Completing the square for a cubic-plus-quartic potential in three dimensions

(a) A particle in three dimensions has H = −∇² + V with V = r⁴/4 − r³/4 (ħ²/2m = 1). E₀ is its lowest energy with angular momentum ℓ = 3. Bound E₀ from below by factorizing H, and from above by a trial state.
(b) As in (a), with V = r⁴ − r³/4.
(c) As in (a), with V = 2r⁴ − r³/4.

Bounds are rounded outwards (lower ones down, upper ones up). Gaps, and the percentages by which bounds miss, come from the rounded numbers as printed.

(a) Writing ψ = r³Yf(r), with Y a spherical harmonic, makes f a radial function in 9 dimensions, with ∇²f = f″ + 8f′/r and weight r⁸.

For real W(r), integrating ‖f′ + Wf‖² by parts gives H = A†A + U, with A = d/dr + W and U = V + div W − W², where div W = W′ + 8W/r (it is enough to treat f that vanish near r = 0). As A†A ≥ 0, E₀ ≥ inf U, and a number lies under U if the difference can be written with no negative term.

With W = ar, U = r⁴/4 − r³/4 − a²r² + 9a, and inf U is largest near a = 1.12. For W = 6r/5,
  div W = 54/5 and W² = 36r²/25
  U = r⁴/4 − r³/4 − 36r²/25 + 54/5
  U − 349/50 = r⁴/4 − r³/4 − 36r²/25 + 191/50 = (1/4)(r² − r/2 − 17/5)² + (79/400)(r − 170/79)² + 61/3950 ≥ 0
so E₀ ≥ 349/50 = 6.98.

Upper bound. The mean energy of any trial state is at least E₀. The state f = e^(−a²r²/2) has ⟨rⁿ⁺²⟩/⟨rⁿ⟩ = (n + 9)/(2a²) and ⟨r⟩ = 128/(35√π·a), and kinetic energy 9a²/2. So ⟨H⟩ = 9a²/2 + 99/(16a⁴) − 32/(7√π·a³), which has a minimum near a = 1.10, and a = 9/8 gives E₀ ≤ 729/128 + 2816/729 − 16384/(5103√π) < 7.75.

So 6.98 ≤ E₀ ≤ 7.75, a gap of 10% of the height above the bottom of the well (7.69). Numerically (uncertified) E₀ ≈ 7.660. On the same scale the lower bound misses it by 8.8%, and the upper by 1.2%. In the numerical state, ⟨A†A⟩ makes up 8% of E₀ − 349/50 and ⟨U − 349/50⟩ the other 92%.

(b) With W = ar, U = r⁴ − r³/4 − a²r² + 9a, and inf U is largest near a = 1.99. For W = 2r,
  div W = 18 and W² = 4r²
  U = r⁴ − r³/4 − 4r² + 18
  U − 79/6 = r⁴ − r³/4 − 4r² + 29/6 = (r² − r/8 − 17/8)² + (15/64)(r − 17/15)² + 1/60 ≥ 0
so E₀ ≥ 79/6 > 13.16.

Upper bound. The state f = e^(−a²r²/2) has ⟨rⁿ⁺²⟩/⟨rⁿ⟩ = (n + 9)/(2a²) and ⟨r⟩ = 128/(35√π·a), and kinetic energy 9a²/2. So ⟨H⟩ = 9a²/2 + 99/(4a⁴) − 32/(7√π·a³), which has a minimum near a = 1.46, and a = 3/2 gives E₀ ≤ 81/8 + 44/9 − 256/(189√π) < 14.25.

So 13.16 ≤ E₀ ≤ 14.25, a gap of 7.7% of the height above the bottom of the well (14.1). Numerically (uncertified) E₀ ≈ 14.116. On the same scale the lower bound misses it by 6.8%, and the upper by 0.95%. In the numerical state, ⟨A†A⟩ makes up 10% of E₀ − 79/6 and ⟨U − 79/6⟩ the other 90%.

(c) With W = ar, U = 2r⁴ − r³/4 − a²r² + 9a, and inf U is largest near a = 2.56. For W = 5r/2,
  div W = 45/2 and W² = 25r²/4
  U = 2r⁴ − r³/4 − 25r²/4 + 45/2
  U − 427/25 = 2r⁴ − r³/4 − 25r²/4 + 271/50 = 2(r² − r/16 − 8/5)² + (2/15)(r − 3/2)² + 17r²/1920 ≥ 0
so E₀ ≥ 427/25 = 17.08.

Upper bound. The state f = e^(−a²r²/2) has ⟨rⁿ⁺²⟩/⟨rⁿ⟩ = (n + 9)/(2a²) and ⟨r⟩ = 128/(35√π·a), and kinetic energy 9a²/2. So ⟨H⟩ = 9a²/2 + 99/(2a⁴) − 32/(7√π·a³), which has a minimum near a = 1.66, and a = 5/3 gives E₀ ≤ 25/2 + 8019/1250 − 864/(875√π) < 18.36.

So 17.08 ≤ E₀ ≤ 18.36, a gap of 7.0% of the height above the bottom of the well (18.2). Numerically (uncertified) E₀ ≈ 18.239. On the same scale the lower bound misses it by 6.4%, and the upper by 0.66%. In the numerical state, ⟨A†A⟩ makes up 14% of E₀ − 427/25 and ⟨U − 427/25⟩ the other 86%.